Raising a lower bound with cutting planes, one fixed square at a time: 5 electrons in 4 orbitals of H₂N···Cl···OCH₃ with Cl 2.42 Å from N and 1.91 Å from O

The reacting complex H₂N···Cl···OCH₃, with Cl 2.42 Å from N and 1.91 Å from O, in a straight line. We keep 5 electrons in 4 atom-centred combinations of ROHF/6-31G orbitals of the doublet, and freeze the other 38. They are 1 = p(Cl→O), 2 = p(O→Cl), 3 = p(Cl), 4 = p(N).

Let a_p and b_p remove an up and a down electron from orbital p, and E_pq = a_p†a_q + b_p†b_q. Then H = Σ h_pq E_pq + ½ Σ (pq|rs) (E_pq E_rs − δ_qr E_ps) is defined by these rounded integrals, with h_pq = h_qp and (pq|rs) = (qp|rs) = (rs|pq). Any others are set to zero. That can drop small repulsion integrals, apart from their mean field, which we add to h. With that and the rounding, this H is only a model of the active space. Energies are in millihartree.
h11 = −2031, h22 = −1737, h33 = −1950, h44 = −1269, h12 = −209, h13 = −5, h14 = −55, h23 = −3, h34 = −11
(11|11) = 573, (11|22) = 346, (11|33) = 488, (11|44) = 224, (22|22) = 840, (22|33) = 276, (22|44) = 133, (33|33) = 535, (33|44) = 213, (44|44) = 683
(12|12) = 9, (13|13) = 33, (14|14) = 2
(11|12) = 13, (11|14) = −3, (11|24) = 2, (22|12) = −6, (22|13) = 2, (22|14) = −3, (22|24) = 4, (33|12) = 3, (33|14) = −3, (44|12) = −11, (44|14) = −6, (44|24) = 6

E₀ is the lowest energy of this finite-basis H for 5 electrons with total spin 1/2. ⟨H⟩ is linear in the moments γ_pq = ⟨E_pq⟩ and Γ(pq|rs) = ⟨E_pq E_rs⟩ − δ_qr γ_ps, the spin-free one- and two-electron reduced density matrices (RDMs). As H is real, we can take the state to be real, with γ_pq = γ_qp and Γ(pq|rs) = Γ(rs|pq) = Γ(qp|sr). Minimizing ⟨H⟩ over all values of the moments that meet a chosen set of necessary conditions is a semidefinite program, and gives a lower bound (the variational 2-RDM method, or bootstrap).

Our operators are the excitations E_pq, the triplet excitations M_pq = √6 b_p†a_q, the singlet pairs S_pq = b_q a_p + b_p a_q, the triplet pairs T_pq = √6 a_q a_p, the hole pairs S† and T†, and c_p = √2 a_p and c†. The square roots only clear fractions. Averaging a state over all directions of its spin leaves γ and Γ unchanged, so we always do so, for trial states too. Then γ and Γ determine the averages of our operators' products. Normal ordering gives
⟨E_pq†E_rs⟩ = δ_pr γ_qs + Γ(qp|rs)
⟨M_pq†M_rs⟩ = 3δ_pr γ_qs − Γ(qp|rs) − 2Γ(qs|rp)
⟨S_pq†S_rs⟩ = Γ(pr|qs) + Γ(ps|qr)

The N-representability conditions that we impose are:
- Sum rules, two for the number of electrons and one for the total spin: Σ γ_pp = 5, Σ_r Γ(pq|rr) = 4γ_pq and Σ Γ(pq|qp) = −4.
- Box bounds: 0 ≤ γ_pp ≤ 2, 0 ≤ Γ(pp|qq) ≤ 4, and any other γ is within ±1 and Γ within ±2.
- ⟨A†A⟩ ≥ 0 for each single operator A above.
- The square O†O has ⟨O†O⟩ ≥ 0 for every real combination O of the operators in a chosen basis, so that their moment matrix ⟨A†B⟩ is positive semidefinite. It has a block for each type of operator, and the constant 1 counts as type E. Complete blocks give the P (S, T), Q (S†, T†) and G (E, M) conditions.

This H is small enough to diagonalize, so we do that first. To make a trial state, we take the main kets of the exact lowest state, and optimize and round their amplitudes. This trial state, which we don't normalize, gives an upper bound. In its kets, pq creates the singlet pair a_p†b_q† + a_q†b_p†, pp creates a_p†b_p†, and a lone p creates a_p†.
ψ = 50|12 33 4⟩ + 39|22 33 4⟩ + 30|11 33 4⟩ − 9|11 33 2⟩ + 6|22 33 1⟩ − 5|33 44 2⟩ − 3|14 33 2⟩ − 3|33 44 1⟩
Its energy is U ≈ −6059.964, and its correlation energy, counted from the determinant of its most occupied natural orbitals, is 37. The orbitals hold 0.93, 1.08, 2.00 and 0.99 electrons. By the gap we mean U minus the lower bound, and by a gain or loss a rise or fall of the lower bound. We also solve with complete blocks beforehand, and use that bound and E₀ to judge our progress and decide when to stop.

We start with these operators in the basis:
Complete blocks: S†, T†
The bound is then −6173.6.

Instead of enlarging the basis, we now add cutting planes: single conditions ⟨O†O⟩ ≥ 0, in which O has up to 4 terms with fixed coefficients. The most violated cut on a few operators is the lowest eigenvector of their moment matrix at the minimizer. We also try 1 − θ times that matrix plus θ times the trial state's, which favours an O that nearly annihilates ψ. The eigenvectors are scaled and rounded to integers.

If the square averages to −v at the minimizer and to s in ψ, then moving the minimizer a fraction v/(v + s) of the way to ψ satisfies the cut. So its gain has the ceiling gap × v/(v + s). At each step we search all the operators, in the basis or not, for small sets that give a violated cut, and shortlist up to ten by cheap estimates that use ψ. We make their cuts for θ = 0, 0.5, 0.8 and 0.95, and discard any that the minimizer satisfies. We try the rest by solving again, and keep the best. Those that we show or work through are picked afterwards: the winner, and a random sample that favours cuts from the same set. Choices are made before rounding, and ties or very near ties are broken arbitrarily. Gains, losses and computed bounds follow from the rounded gaps, so a very small gain or loss shows as zero. Moments, matrix entries, weights and other diagnostics are each rounded from unrounded values, so they can disagree in the last digits, or show as zero when small. Numbers are computed in floating point unless they are called proved. Proved bounds are rounded outwards, and the windows between them come from the printed numbers, as do percentages. By the minimizer we mean the optimal moments, taken near their analytic centre if they aren't unique.

The dual solution is a certificate: it writes ⟨H⟩ as the bound plus nonnegative terms, such as weighted squares. A term's slack is its value in ψ, so the slacks add up to the gap and show where the bound, or ψ, falls short. In a tight certificate, an operator's square can therefore have a large weight only if the operator nearly annihilates ψ. A certificate's split into squares isn't unique, so squares that we quote in different places can come from different splits.

Step 1. The gap is 113.6. We try 18 cuts, and show 7.
The minimizer has Γ(22|22) = 0 (0.39 in ψ) and Γ(12|22) = 0.65 (0.52 in ψ; coefficient −12 in ⟨H⟩, counting every term with this moment). For A = S22, B = S12 and C = S14,
⟨A†A⟩ = 2Γ(22|22) = 0
⟨A†B⟩ = 2Γ(12|22) = 1.30, ⟨B†B⟩ = Γ(11|22) + Γ(12|21) = 1.28
⟨A†C⟩ = 2Γ(12|42) = −0.26, ⟨B†C⟩ = Γ(11|24) + Γ(12|41) = 0.59, ⟨C†C⟩ = Γ(11|44) + Γ(14|41) = 0.53
In ψ, these entries are 0.79; 1.03, 1.36; −0.02, 0.05, 0.51.
θ | O | ⟨O†O⟩ | in ψ | ceiling | gain
0 | 3A − 2B + C | −14 | 0.4 | 110 | 77.9
0.95 | 5A − 4B + C | −38 | 0.2 | 113 | 67.7
0.8 | 3 E22 − 2 E21 − 2 E44 + E41 | −12 | 1.2 | 103 | 77.5
0.5 | 3 E44 − 2 E22 − 2 E41 + 2 E42 | −14 | 1.8 | 101 | 41.6
0.95 | 4 S22 − 3 S12 − 2 S44 + S14 | −30 | <0.1 | 114 | 73.7
0 | 2 S22 − S12 | −3.9 | 0.39 | 103 | 39.1
0.95 | 4 S44 − S14 | −7.9 | 0.04 | 113 | 35.5
We keep the square of 3 S22 − 2 S12 + S14. The operator S12 − 0.9 S22 takes an electron from the antibonding combination of p(Cl→O) and p(O→Cl), φ1 − 0.9φ2 (where φ_p is orbital p), which holds only 0.09 electrons. So its square averages to only 0.14 in ψ, against 1.4 for S12 alone.

Step 2. The gap is 35.7. We try 15 cuts, and show 7.
Terms with most slack, taking at most one from each block: the square of S24† − 0.65 S11† + 0.42 S14† − 0.28 S22† + … with weight 38 has 18; the square of T24† + 0.67 T14† − 0.27 T12† + 0.12 T23† + … with weight 40 has 10.
The minimizer has Γ(14|44) = 0.32 (0.05 in ψ; coefficient −12 in ⟨H⟩). For A = S14 and B = S44,
⟨A†A⟩ = Γ(11|44) + Γ(14|41) = 0.32
⟨A†B⟩ = 2Γ(14|44) = 0.64, ⟨B†B⟩ = 2Γ(44|44) = 0
In ψ, these entries are 0.513; 0.0938, 0.0172.
θ | O | ⟨O†O⟩ | in ψ | ceiling | gain
0 | A − B | −1.0 | 0.34 | 26.6 | 7.2
0.5 | 2B − A | −2.2 | 0.21 | 33 | 11.8
0.8 | 3B − A | −3.5 | 0.11 | 35 | 13.6
0.95 | 4B − A | −4.8 | 0.04 | 35 | 13.6
0.5 | 2 M21 + M14 − M22 | −5.2 | 0.87 | 31 | 10.7
0 | 2 M21 − M22 − M24 | −6.3 | 0.67 | 32 | 10.7
0 | 2 S11 − S12 − S24 | −4.1 | 0.21 | 34 | 16.3
We keep the square of 2 S11 − S12 − S24. The operator S12 − 1.1 S11 takes an electron from the antibonding combination of p(O→Cl) and p(Cl→O), φ2 − 1.1φ1, which holds only 0.09 electrons. So its square averages to only 0.21 in ψ, against 1.4 for S12 alone.

Step 3. The gap is 19.35. We try 15 cuts, and show 6.
The minimizer has Γ(11|22) = 0.82 (0.70 in ψ) and γ22 = 1.03 (1.08 in ψ). For A = M12, B = M22 and C = M14,
⟨A†A⟩ = 3γ22 − 2Γ(11|22) − Γ(12|21) = 0.853
⟨A†B⟩ = −3Γ(12|22) = −1.547, ⟨B†B⟩ = 3γ22 − 3Γ(22|22) = 2.312
⟨A†C⟩ = 3γ24 − 2Γ(11|24) − Γ(12|41) = 0.285, ⟨B†C⟩ = −2Γ(12|24) − Γ(14|22) = 0.36, ⟨C†C⟩ = 3γ44 − 2Γ(11|44) − Γ(14|41) = 1.37
In ψ, these entries are 1.1833; −1.548, 2.062; −0.043, 0.076, 1.55.
θ | O | ⟨O†O⟩ | in ψ | ceiling | gain
0 | 3A + 2B − C | −3.4 | 1.8 | 12.7 | 1.54
0.5 | 4A + 3B − C | −5.7 | 1.8 | 14.7 | 2.58
0.8 | 8A + 6B − C | −18 | 2.7 | 16.8 | 3.28
0.95 | 4A + 3B | −2.7 | 0.34 | 17.2 | 1.46
0 | 4 E22 − 3 E31 − 2 E21 − 2 E44 | −3.8 | 1.3 | 14.4 | 0.59
0.8 | 4 S12 − 4 S22 − 2 S11 + S24 | −7.8 | 0.56 | 18.1 | 1.50
We keep the square of 8 M12 + 6 M22 − M14. The operator M22 + 0.9 M12 puts an electron into the bonding combination of p(O→Cl) and p(Cl→O), φ2 + 0.9φ1, which already holds 1.92 electrons. So its square averages to only 0.23 in ψ, against 2.1 for M22 alone.

Step 4. The gap is 16.07. We try 19 cuts, and show 8.
The minimizer has Γ(14|44) = 0.23 (0.05 in ψ; coefficient −12 in ⟨H⟩). For A = S44 and B = S14,
⟨A†A⟩ = 2Γ(44|44) = 0
⟨A†B⟩ = 2Γ(14|44) = 0.45, ⟨B†B⟩ = Γ(11|44) + Γ(14|41) = 0.85
In ψ, these entries are 0.0172; 0.0938, 0.513.
θ | O | ⟨O†O⟩ | in ψ | ceiling | gain
0 | 2A − B | −1.0 | 0.21 | 13.3 | 1.55
0.5 | 3A − B | −1.9 | 0.11 | 15.2 | 3.37
0.95 | 5A − B | −3.7 | 0.01 | 16.0 | 4.68
0 | 6 E32 + 3 E11 − 3 E44 + 2 E41 | −6.0 | 4.1 | 9.5 | 0.25
0.8 | 22 E31 − 3 E22 + 3 E44 + E42 | −1.9 | 3.7 | 5.5 | 0.00
0.95 | 38 E34 + E24 | −11 | 0.4 | 15.5 | 0.02
0.8 | 4 S44 − 2 S14 + S24 | −5.2 | 0.15 | 15.6 | 1.20
0.8 | 10 S44 − S34 | −5.2 | 2.7 | 10.6 | 1.02
We keep the square of 5 S44 − S14. To see why S44 and S14 go together, note that S44|33 44 2⟩ = −2 S14|12 33 4⟩. These kets have amplitudes −5 and 50 in ψ, so they cancel in S44 − 0.2 S14. Its square averages to 0.00023 in ψ, against 0.017 for S44 alone.

Step 5. The gap is 11.39. We try 22 cuts, and show 7.
Terms with most slack: the square of T14† + 0.99 T24† − 0.61 T12† + 0.29 T13† + … with weight 11 has 2.6; the square of S22 − 0.67 S12 + 0.33 S14 with weight 49 has 2.1.
The minimizer has Γ(12|22) = 0.55 (0.52 in ψ; coefficient −12 in ⟨H⟩). For A = S22, B = S12 and C = S24,
⟨A†A⟩ = 2Γ(22|22) = 0.83
⟨A†B⟩ = 2Γ(12|22) = 1.105, ⟨B†B⟩ = Γ(11|22) + Γ(12|21) = 1.33
⟨A†C⟩ = 2Γ(22|24) = −0.02, ⟨B†C⟩ = Γ(12|24) + Γ(14|22) = 0.12, ⟨C†C⟩ = Γ(22|44) + Γ(24|42) = 0.34
In ψ, these entries are 0.7894; 1.032, 1.3594; −0.022, 0.041, 0.476.
θ | O | ⟨O†O⟩ | in ψ | ceiling | gain
0 | 4A − 3B + C | −1.8 | 0.15 | 10.5 | 2.28
0.5 | 5A − 4B + C | −3.0 | 0.13 | 10.9 | 2.37
0.8 | 8A − 6B + C | −6.5 | 0.02 | 11.4 | 1.86
0.95 | 9A − 7B + C | −8.5 | 0.03 | 11.3 | 1.88
0.95 | 12 M12 + 9 M22 + M41 | −9.3 | 1.3 | 10.0 | 0.75
0.95 | 20 M12 + 15 M22 + 2 M41 − M44 | −36 | 2.2 | 10.7 | 1.39
0.5 | 13 M12 + 10 M22 − M44 | −10 | 4.7 | 7.7 | 0.61
We keep the square of 5 S22 − 4 S12 + S24. The operator S22 − 1.1 S12 takes an electron from the antibonding combination of p(O→Cl) and p(Cl→O), φ2 − 1.1φ1, which holds only 0.09 electrons. So its square averages to only 0.16 in ψ, against 0.79 for S22 alone.

Step 6. The gap is 9.02. We try 15 cuts, and show 5.
Slack in each block or other part of the certificate, leaving out any that rounds to zero: cuts 4.1, S† 2.3, T† 2.6.
The minimizer has Γ(14|44) = 0.12 (0.05 in ψ; coefficient −12 in ⟨H⟩) and Γ(24|44) = 0.00 (0.04 in ψ; coefficient 12 in ⟨H⟩). For A = S14, B = S24 and C = S44,
⟨A†A⟩ = Γ(11|44) + Γ(14|41) = 0.68
⟨A†B⟩ = Γ(12|44) + Γ(14|42) = 0.497, ⟨B†B⟩ = Γ(22|44) + Γ(24|42) = 0.35
⟨A†C⟩ = 2Γ(14|44) = 0.231, ⟨B†C⟩ = 2Γ(24|44) = −0.006, ⟨C†C⟩ = 2Γ(44|44) = 0.065
In ψ, these entries are 0.513; 0.4574, 0.476; 0.0938, 0.085, 0.0172.
θ | O | ⟨O†O⟩ | in ψ | ceiling | gain
0 | A − B − C | −0.37 | 0.074 | 7.5 | 0.38
0.8 | 5C − 3A + 2B | −3.9 | 0.35 | 8.3 | 0.52
0.95 | 6C − 2A + B | −2.2 | 0.09 | 8.7 | 0.61
0.95 | 17 E44 − 8 E33 − 4 E41 + 3 E42 | −7.8 | 4.8 | 5.6 | 0.28
0.95 | 4 M12 + 3 M22 | −1.0 | 0.34 | 6.7 | 0.30
We keep the square of 6 S44 − 2 S14 + S24. The operator S24 − 1.1 S14 takes an electron from the antibonding combination of p(O→Cl) and p(Cl→O), φ2 − 1.1φ1, which holds only 0.09 electrons. So its square averages to only 0.090 in ψ, against 0.48 for S24 alone.

Step 7. The gap is 8.41. We try 16 cuts, and show 6.
Terms with most slack: the square of S11 − 0.5 S12 − 0.5 S24 with weight 29 has 1.5; the square of T12† − 0.51 T24† − 0.47 T23† + 0.34 T13† + … with weight 24 has 1.3; the square of S11† + 0.91 S33† + 0.54 S44† + 0.49 S12† + … with weight 25 has 1.3.
The minimizer has Γ(11|11) = 0.17 (0.25 in ψ) and γ11 = 0.896 (0.928 in ψ). For A = E11, B = E12, C = E22 and D = E21,
⟨A†A⟩ = γ11 + Γ(11|11) = 1.071
⟨A†B⟩ = γ12 + Γ(11|12) = 1.352, ⟨B†B⟩ = γ22 + Γ(12|21) = 1.754
⟨A†C⟩ = Γ(11|22) = 0.7276, ⟨B†C⟩ = Γ(12|22) = 0.550, ⟨C†C⟩ = γ22 + Γ(22|22) = 1.585
⟨A†D⟩ = Γ(11|12) = 0.423, ⟨B†D⟩ = Γ(12|12) = 0.287, ⟨C†D⟩ = γ12 + Γ(12|22) = 1.479, ⟨D†D⟩ = γ11 + Γ(12|21) = 1.527
In ψ, these entries are 1.177; 1.308, 1.738; 0.7037, 0.516, 1.477; 0.3985, 0.2966, 1.4255, 1.584.
θ | O | ⟨O†O⟩ | in ψ | ceiling | gain
0 | 5A − 3B − 3C + 2D | −2.3 | 0.94 | 6.0 | 0.42
0.5 | 5A − 4C − 3B + 3D | −2.8 | 0.36 | 7.5 | 0.77
0.8 | 12A − 12C + 9D − 7B | −16 | 0.7 | 8.1 | 1.28
0.5 | 7 M21 + 4 M11 + 2 M41 − M42 | −11 | 1.4 | 7.5 | 0.91
0.5 | 4 M12 + 3 M22 | −1.2 | 0.34 | 6.6 | 0.44
0.95 | 5 S11 − 3 S12 | −4.4 | 0.76 | 7.2 | 0.39
We keep the square of 12 E11 − 12 E22 + 9 E21 − 7 E12. Note that E11|11 33 4⟩ = E12|12 33 4⟩. These kets have amplitudes 30 and 50 in ψ, so they cancel in E11 − 0.6 E12. Its square averages to 0.23 in ψ, against 1.2 for E11 alone.

Step 8. The gap is 7.13. We try 17 cuts, and show 5.
The minimizer has Γ(22|22) = 0.27 (0.39 in ψ) and Γ(22|24) = 0.06 (−0.01 in ψ; coefficient 8 in ⟨H⟩). For A = S22, B = S12 and C = S24,
⟨A†A⟩ = 2Γ(22|22) = 0.5359
⟨A†B⟩ = 2Γ(12|22) = 0.936, ⟨B†B⟩ = Γ(11|22) + Γ(12|21) = 1.4057
⟨A†C⟩ = 2Γ(22|24) = 0.129, ⟨B†C⟩ = Γ(12|24) + Γ(14|22) = −0.003, ⟨C†C⟩ = Γ(22|44) + Γ(24|42) = 0.24
In ψ, these entries are 0.7894; 1.032, 1.3594; −0.022, 0.041, 0.48.
θ | O | ⟨O†O⟩ | in ψ | ceiling | gain
0 | 3A − 2B − C | −1.3 | 0.93 | 4.2 | 0.76
0.5 | 6A − 4B − C | −4.5 | 1.7 | 5.2 | 1.17
0.8 | 4A − 3B | −1.2 | 0.10 | 6.6 | 1.67
0.95 | 12A − 9B + C | −7.8 | 0.09 | 7.0 | 1.94
0 | 2 E42 − E32 − E41 | −0.46 | 0.66 | 2.93 | 0.16
We keep the square of 12 S22 − 9 S12 + S24. Note that S22|22 33 4⟩ = S12|12 33 4⟩. These kets have amplitudes 39 and 50 in ψ, so they cancel in S22 − 0.78 S12. Its square averages to 0.0066 in ψ, against 0.79 for S22 alone.

Step 9. The gap is 5.19. We try 22 cuts, and show 7.
The minimizer has Γ(24|42) = −0.80 (−0.59 in ψ; coefficient 0 in ⟨H⟩) and Γ(14|42) = −0.37 (−0.45 in ψ; coefficient 0 in ⟨H⟩). For A = E42, B = E32, C = E41 and D = E11,
⟨A†A⟩ = γ22 + Γ(24|42) = 0.286
⟨A†B⟩ = Γ(23|42) = 0.032, ⟨B†B⟩ = γ22 + Γ(23|32) = 0.0013
⟨A†C⟩ = γ12 + Γ(14|42) = 0.523, ⟨B†C⟩ = Γ(14|32) = −0.028, ⟨C†C⟩ = γ11 + Γ(14|41) = 0.81
⟨A†D⟩ = Γ(11|24) = −0.066, ⟨B†D⟩ = Γ(11|23) = 0.10, ⟨C†D⟩ = Γ(11|14) = 0.08, ⟨D†D⟩ = γ11 + Γ(11|11) = 1.21
In ψ, these entries are 0.492; 0, 0; 0.4624, 0, 0.537; −0.09, 0, 0.08, 1.18.
θ | O | ⟨O†O⟩ | in ψ | ceiling | gain
0 | 5A − 4B − 3C + D | −3.9 | 3.1 | 2.89 | 0.20
0.5 | 6B − 4A + 3C − D | −4.2 | 1.6 | 3.8 | 0.32
0.8 | 18B + 4C − 4A − D | −11 | 1.5 | 4.6 | 0.23
0.95 | 20B + C − A | −1.8 | 0.10 | 4.9 | 0.02
0.8 | 7 E32 + E41 − E42 | −0.73 | 0.10 | 4.6 | 0.09
0.95 | 25 M31 + 5 M21 − 3 M22 | −3.2 | 1.2 | 3.8 | 0.00
0.95 | 36 M31 + 7 M21 − 4 M22 | −3.8 | 2.3 | 3.2 | 0.00
We keep the square of 6 E32 − 4 E42 + 3 E41 − E11. Note that E42|22 33 4⟩ = E41|12 33 4⟩. These kets have amplitudes 39 and 50 in ψ, so they cancel in E42 − 0.78 E41. Its square averages to 0.10 in ψ, against 0.49 for E42 alone.

Step 10. The gap is 4.87. We try 15 cuts, and show 7.
Terms with most slack: the square of S11 − 0.5 S12 − 0.5 S24 with weight 19 has 1.0; the square of S33† − 0.54 S13† + 0.51 S11† + 0.4 S24† + … with weight 27 has 1.0.
The minimizer has Γ(11|12) = 0.427 (0.398 in ψ; coefficient 26 in ⟨H⟩) and Γ(12|12) = 0.268 (0.297 in ψ; coefficient 9 in ⟨H⟩). For A = S11, B = S12 and C = S22,
⟨A†A⟩ = 2Γ(11|11) = 0.457
⟨A†B⟩ = 2Γ(11|12) = 0.853, ⟨B†B⟩ = Γ(11|22) + Γ(12|21) = 1.35
⟨A†C⟩ = 2Γ(12|12) = 0.536, ⟨B†C⟩ = 2Γ(12|22) = 1.058, ⟨C†C⟩ = 2Γ(22|22) = 0.833
In ψ, these entries are 0.4973; 0.79696, 1.3594; 0.5932, 1.03194, 0.7894.
θ | O | ⟨O†O⟩ | in ψ | ceiling | gain
0 | 2A − 2B + C | −0.85 | 0.086 | 4.4 | 0.30
0.8 | 4B − 3A − 3C | −3.0 | 0.11 | 4.7 | 0.38
0.95 | 7B − 6C − 4A | −7.5 | 0.15 | 4.8 | 0.40
0 | 5 M21 + 3 M11 − 2 M14 − 2 M24 | −3.7 | 0.77 | 4.0 | 0.16
0.95 | 5 M21 + 3 M11 | −1.9 | 0.54 | 3.8 | 0.14
0 | 8 M21 + 5 M11 + M44 | −7.0 | 3.1 | 3.4 | 0.20
0 | 3 S11 − 2 S12 − 2 S44 | −1.4 | 0.15 | 4.4 | 0.23
We keep the square of 7 S12 − 6 S22 − 4 S11.

Step 11. The gap is 4.47. We try 16 cuts, and show 7.
Slack by part: cuts 1.62, S† 2.11, T† 0.74.
The minimizer has Γ(14|14) = 0.028 (0.011 in ψ; coefficient 2 in ⟨H⟩) and Γ(14|24) = −0.018 (0.000 in ψ; coefficient 0 in ⟨H⟩). For A = S11, B = S44 and C = S12,
⟨A†A⟩ = 2Γ(11|11) = 0.490
⟨A†B⟩ = 2Γ(14|14) = 0.057, ⟨B†B⟩ = 2Γ(44|44) = 0.051
⟨A†C⟩ = 2Γ(11|12) = 0.790, ⟨B†C⟩ = 2Γ(14|24) = −0.037, ⟨C†C⟩ = Γ(11|22) + Γ(12|21) = 1.38
In ψ, these entries are 0.4973; 0.0228, 0.01724; 0.797, 0.0008, 1.3594.
θ | O | ⟨O†O⟩ | in ψ | ceiling | gain
0 | 5A − 5B − 3C | −1.7 | 0.07 | 4.3 | 0.04
0.8 | 6B − 5A + 3C | −1.9 | 0.04 | 4.4 | 0.04
0.95 | 13B − 10A + 6C | −8.1 | 0.14 | 4.4 | 0.03
0.8 | 13 M12 − 10 M11 + 2 M14 | −7.1 | 1.4 | 3.7 | 0.13
0.95 | 15 M32 − 8 M12 + 6 M11 − M14 | −16 | 0.5 | 4.3 | 0.02
0.95 | 13 S22 − 13 S44 − 10 S12 + 4 S14 | −24 | 0.2 | 4.4 | 0.13
0.5 | 3 S44 − 2 S14 + 2 S24 | −0.55 | 0.35 | 2.73 | 0.18
We keep the square of 3 S44 − 2 S14 + 2 S24. Note that S24|22 33 4⟩ = S14|12 33 4⟩. These kets have amplitudes 39 and 50 in ψ, so they cancel in S24 − 0.78 S14. Its square averages to 0.074 in ψ, against 0.48 for S24 alone.

Steps 12 to 23, showing only what we keep:
step | gap | θ | O | ⟨O†O⟩ | in ψ | ceiling | gain
12 | 4.29 | 0.5 | 5 M21 + 5 M31 − 3 M22 − M24 | −5.5 | 0.11 | 4.2 | 0.11
13 | 4.18 | 0.5 | 14 S44 − 3 S14 − S34 | −1.6 | 1.1 | 2.48 | 0.15
14 | 4.03 | 0.8 | 10 S44 − 9 S22 + 7 S12 − 3 S14 | −9.4 | 0.13 | 4.0 | 0.08
15 | 3.95 | 0 | 20 S11 − 11 S12 − 7 S24 + S33 | −6.4 | 11 | 1.45 | 0.22
16 | 3.73 | 0.5 | 9 M11 + 8 M21 − 6 M12 + M44 | −7.0 | 2.4 | 2.78 | 0.23
17 | 3.50 | 0.8 | 17 S22 − 13 S12 + 2 S14 | −4.3 | 0.25 | 3.3 | 0.50
18 | 3.00 | 0.8 | 8 S11 + 7 S44 − 6 S22 − 4 S14 | −1.9 | 0.02 | 3.0 | 0.03
19 | 2.971 | 0.5 | 33 S12 − 32 S22 − 15 S11 − S33 | −9.2 | 5.6 | 1.85 | 0.093
20 | 2.878 | 0.5 | 18 M12 − 14 M11 + 3 M14 − M44 | −12 | 4.0 | 2.16 | 0.426
21 | 2.452 | 0.5 | 19 S44 − 6 S14 + 3 S24 − S34 | −1.8 | 1.8 | 1.23 | 0.070
22 | 2.382 | 0.5 | 25 M32 − 15 M12 − 11 M22 + M13 | −20 | 8.2 | 1.69 | 0.038
23 | 2.344 | 0.95 | 28 M21 − 16 M22 − 5 M24 | −10 | 2.1 | 1.94 | 0.085

With 23 cuts, the bound is −6062.223 and the gap is 2.259. We stop here, because our limited search finds no candidate that gains much, though a wider one might. These are the cuts' weights in the final certificate, and what each is now worth:
step | gain when added | weight now | loss if removed now
1 | 77.9 | 0 | 0.000
2 | 16.3 | 0 | 0.000
3 | 3.28 | 0 | 0.000
4 | 4.68 | 0 | 0.000
5 | 2.37 | 0 | 0.000
6 | 0.61 | 0 | 0.000
7 | 1.28 | 0.012 | 0.003
8 | 1.94 | 0 | 0.000
9 | 0.32 | 0 | 0.000
10 | 0.40 | 0 | 0.000
11 | 0.18 | 0 | 0.000
12 | 0.11 | 0.0071 | 0.002
13 | 0.15 | 0.20 | 0.089
14 | 0.08 | 0.034 | 0.261
15 | 0.22 | 0 | 0.000
16 | 0.23 | 0.24 | 0.684
17 | 0.50 | 0 | 0.000
18 | 0.03 | 0.11 | 0.249
19 | 0.093 | 0.043 | 0.502
20 | 0.426 | 0.029 | 0.178
21 | 0.070 | 0.074 | 0.096
22 | 0.038 | 0.0050 | 0.055
23 | 0.085 | 0.017 | 0.085
Putting the cuts' terms into the basis instead (25 more operators), so that the solver can choose the coefficients, leaves a gap of 1.564.

For comparison, we can always take the most violated cut that we find, with θ = 0. To offset the factors √6, we divide the violations in blocks M, T and T† by 3 before comparing them. That gives these cuts and gaps: S12 − S14 − S22 + S44 → 52.2; 2 S22 − S12 → 32.8; 2 S11 − S12 − S24 → 23.83; 2 S12 − 2 S22 − 2 S44 − S11 → 19.10; 4 S22 − 3 S12 − 2 S13 + 2 S23 → 18.65; 2 S12 − 2 S22 + 2 S44 − S11 → 16.64; 2 S44 − S14 + S24 → 14.33; 3 S22 − 2 S12 + 2 S14 − 2 S24 → 10.83; 2 S12 − 2 S22 − S11 → 6.62; 3 S11 + 3 S13 − 2 S12 − 2 S23 → 6.52. After as many cuts, the search above had 4.47.

Completing every block, which gives all of P, Q and G, would leave a gap of 1.020. Adding the T1 and T2 conditions as well, ⟨O†O + OO†⟩ ≥ 0 for every cubic O, would leave 0.669.

The sum-of-squares certificate for the conditions that we chose, rounded to rational numbers and verified in exact arithmetic, proves E₀ ≥ −6062.223.

With the trial state, we have proved −6062.223 ≤ E₀ ≤ −6059.963, a window of 2.260, or 6.1% of ψ's correlation energy. Our earlier diagonalization gave E₀ ≈ −6060.631, so the lower bound is off by 1.592 and the upper by 0.668.